Zero-point isotope shift between ³¹P³²S and ³¹P³⁴S

The ²Π state of ³¹P³²S, not rotating and with electron spin ignored, is modelled in cm⁻¹ on the whole line by

H = −3.09668 d²/dx² + V, V = 43530y² + 700y³ + 400y⁴ − 900y⁵, y = 1 − e⁻ˣ < 1.

Here x = 1.7(r − 1.912) for a bond length r in Å, and the reduced mass 15.7325 u gives the kinetic coefficient K = 3.09668. V was fitted to CCSD(T)/def2-TZVPP energies from 1.71 to 2.19 Å (rms error 0.3 cm⁻¹ about its unrounded minimum) and made to keep a single well outside that range; the rounded numbers define H.

For ³¹P³⁴S (reduced mass 16.2009 u) V is the same and K = 3.00715. With E(K) the lowest eigenvalue, bound Δ = E(3.09668) − E(3.00715), and the rms spread of r in ³¹P³²S. All claims are about this model, not about experiment.

Bounds, including derived ones and any figure marked "at least", are rounded outwards (lower ones down, upper ones up). Percentages of Δ come from the printed bounds, and ⟨V⟩ is the printed upper bound less the kinetic energy.

Sturm's theorem gives V ≥ 43370y², a Morse curve, so at each K used below

E(K) ≥ √(43370K) − K/4.

This is 365.699 for ³¹P³²S and 360.385 for ³¹P³⁴S. The state exp(−px − be⁻ˣ) has kinetic energy Kp/2. For ³¹P³²S, p = 118.11 and b = 118.6 give 182.874437 and ⟨V⟩ ≈ 183.534178, so E ≤ 366.408615, with energy variance 0.2200. For ³¹P³⁴S, p = 119.81 and b = 120.3 give 180.143321 and ⟨V⟩ ≈ 180.940337, so E ≤ 361.083658, with energy variance 0.1938. From V ≥ 43400(y + 0.0002)² − 1, the next levels are at least 1092 and 1076.2. Temple's inequality subtracts 0.2200/725.59 and 0.1938/715.12, leaving the lower bounds 366.408311 and 361.083386.

Subtracting gives 4.6 ≤ Δ ≤ 6.1 with the Morse bound. But H is linear in K, so E(K) is concave, and the slope Δ/0.08953 lies between those of chords reaching a distance h further out on either side, to fictitious masses. Errors in E are then multiplied by 0.08953/h, while curvature costs more as h grows. With h = 0.5, the Morse formula gives E(3.59668) ≥ 394.054 and E(2.50715) ≥ 329.123, so

(394.054 − 366.408615)/0.5 ≤ Δ/0.08953 ≤ (361.083658 − 329.123)/0.5, or 4.95 ≤ Δ ≤ 5.73.

The table repeats this with three grades of bound on E, each also calculated at the fictitious masses. The last multiplies the trial state by a sextic in y (5 ms per mass), which gives [366.4085101, 366.4085102] and [361.0835558, 361.0835559] for the two real ones.

Δ from | Morse | Temple | Temple, 7 functions
subtraction | [4.6, 6.1] | [5.32465, 5.32523] | [5.3249542, 5.3249544]
h = 2 | [4.5, 6.9] | [4.6, 6.9] | [4.6, 6.9]
h = 0.5 | [4.95, 5.73] | [5.08, 5.61] | [5.08, 5.61]
h = 0.1 | [4.5, 6.1] | [5.24, 5.42] | [5.24, 5.41]
h = 0.03 | [3.1, 7.5] | [5.27, 5.38] | [5.27, 5.38]
h = 0.006 | [−6, 16] | [5.278, 5.372] | [5.283, 5.368]

With the Morse bound, chords at h = 0.5 narrow the width from 28% of Δ to 15%. With Temple's, subtraction (0.011% of Δ) beats the best chords (1.8%, at h = 0.006). With 7 functions, subtraction (3.8×10⁻⁶% of Δ) beats the best chords (1.6%, at h = 0.006). The table's best ends give 5.3249542 ≤ Δ ≤ 5.3249544 cm⁻¹. The harmonic rule √43530·(√3.09668 − √3.00715) = 5.346362 is too high by at least 0.021; less the Morse term 0.08953/4 it is 5.323980, too low by at least 0.00097.

The slope dE/dK is ⟨−d²/dx²⟩. Chords to K = 3.09668 ± 0.003, with 11 functions, put it between 59.027 and 59.057, so Heisenberg's inequality gives Var x ≥ 1/(4·59.057). In the other direction, the sum rule Σₙ(Eₙ − E₀)|x₀ₙ|² = 3.09668 gives Var x ≤ 3.09668/(E₁ − E₀). From V ≥ 43400(y + 0.0002)² − 1, E₂ ≥ 1813, and Lehmann's method with 10 functions proves E₁ − E₀ ≥ 728.332. Dividing by the scale 1.7 Å⁻¹, the rms spread of r in ³¹P³²S lies in [3.8272, 3.8357] pm. A grid solution has 3.8317 pm, with 0.41% of the sum rule beyond n = 1 (both uncertified). The harmonic value 3.82000 pm is too low by at least 0.0072 pm.

Gaps and ratios use the printed bounds unless stated. Intermediate decimals and uncertified values are each rounded from full precision.